Partition function of an Ising spin glass on a 3×4 torus

Spins σ = ±1 on sites a to l have H = −ΣJσσ′ over 24 bonds.
J = 1: ab, ae, bj, cd, dh, ei, fj, gh, jk
J = −1: bf, cg, ck, dl, ij
J = 3: ad, ef, hl, il
J = −3: ai, bc, eh, fg, gk, kl
Bound ln Z at kT = 3.

Bounds are rounded outwards (lower ones down, upper ones up), and the gaps between them come from the printed numbers.

As a trial state, keep only the tree ad, ai, bc, bj, ef, eh, fg, gk, il, jk, kl. Correlations multiply along it, with t₁ = tanh(1/3) = 0.3215 and t₃ = tanh(1) = 0.7616, so the other bonds' J⟨σσ⟩ are: ab via ilkj, t₁²t₃³; ae via ilkgf, t₃⁶; bf via jkg, −t₁²t₃²; cd via bjklia, −t₁²t₃⁵; cg via bjk, −t₁²t₃²; ck via bj, t₁²t₃; dh via ailkgfe, −t₃⁸; dl via ai, t₃³; ei via fgkl, −t₃⁵; fj via gk, t₁t₃²; gh via fe, t₃³; hl via efgk, 3t₃⁵; ij via lk, t₁t₃². Gibbs–Bogoliubov adds (t₁²t₃ + 2t₁t₃² + 2t₃³ − 2t₁²t₃² + t₁²t₃³ + 2t₃⁵ + t₃⁶ − t₁²t₃⁵ − t₃⁸)/T to 12 ln 2 + 9 ln cosh(1) + 2 ln cosh(1/3), so ln Z ≥ 12.940. Retuning the tree's correlations gives 13.354, with jk moving most, to 0.70.

If a random tree contains each bond with probability ρ, then H is the mean of tree models with couplings J/ρ, and convexity bounds ln Z from above. With the three trees
ad, ae, bj, ck, dl, ef, ei, fg, gk, hl, jk
ab, ai, bc, cg, dh, ef, eh, fj, gh, il, kl
ad, ai, bc, bf, cd, eh, fg, gk, hl, ij, il
equally likely, ln Z ≤ 12 ln 2 + (14/3) ln cosh(1) + 6 ln cosh(3/2) + (1/3) ln cosh(3) ≤ 16.245. Weighting all spanning trees by Π|J| makes ρ = |J| times the effective resistance: it runs from about 0.28 on ei to about 0.70 on bc. The unrounded values give 16.236.

Any n sites can hold Σρ ≤ n − 1, and within that limit the best ρ evens out |J|/ρ. The densest part is the whole graph, with Σ|J| = 44 for eleven tree bonds. So ln Z ≤ 12 ln 2 + 11 ln cosh(4/3) ≤ 16.099, whatever the signs.

Splitting Z by the relative signs of some spins merges them into one, which feels the sum of their fields. Each line bounds one branch's ln Z with its own best ρ, after any constant ΣJσσ′/T among the merged spins.
h = i: field −3a + d − 2e + g − j + 6l; 11 ln 2 + ln cosh(2) + 9 ln cosh(4/3) ≤ 15.316
h = −i: field 3a + d − 4e + g + j; 11 ln 2 + 3 ln cosh(4/3) + 7 ln cosh(26/21) ≤ 14.127
h = i = a: field b + 4d − e + g − j + 6l; −1 + 10 ln 2 + ln cosh(2) + ln cosh(5/3) + 7 ln cosh(26/21) ≤ 12.6447
h = i = −a: field −b − 2d − 3e + g − j + 6l; 1 + 10 ln 2 + ln cosh(2) + 4 ln cosh(4/3) + 4 ln cosh(5/4) ≤ 14.6289
h = −i = a: field b + 4d − 3e + g + j; 1 + 10 ln 2 + ln cosh(4/3) + 8 ln cosh(29/24) ≤ 13.4441
h = −i = −a: field −b − 2d − 5e + g + j; −1 + 10 ln 2 + ln cosh(5/3) + 8 ln cosh(7/6) ≤ 11.4687
The table sums Z over these branches and those of further splits, giving each its own retuned tree for the lower bound. The spins are picked greedily for the upper bound, in an untimed search. Gaps are relative to ln Z − 12 ln 2, which by enumeration is 5.238.
spins merged | ln Z ≥ | ln Z ≤ | gap | time
hi | 13.413 | 15.582 | 41% | 0.1 s
hia | 13.427 | 15.025 | 31% | 0.2 s
hiaf | 13.473 | 14.487 | 19% | 0.4 s
hiafc | 13.518 | 14.374 | 16% | 0.5 s
hiafck | 13.541 | 13.875 | 6.4% | 0.8 s
hiafckb | 13.554 | 13.655 | 1.9% | 1 s
hiafckbd | 13.556 | 13.557 | 0.019% | 0.2 s

Of four rings of 3 bonds, all are frustrated; of 15 rings of 4 bonds, abcd, abfe, adhe, cdhg, cdlk, efji and ehli are frustrated. Enumeration gives the levels −34 (×4), −30 (×6), −26 (×18), −22 (×70), … and ln Z = 13.556. Bethe's choice ρ = 1 gives 13.419, which the bounds already show to be too low. At other temperatures, without branching, ln Z is bounded as follows.
T | tree ≥ | exact | reweighted ≤
12 | 8.60 | 8.67 | 8.92
6 | 9.49 | 9.71 | 10.61
3/2 | 24.12 | 24.18 | 30.08
3/4 | 46.72 | 46.73 | 59.37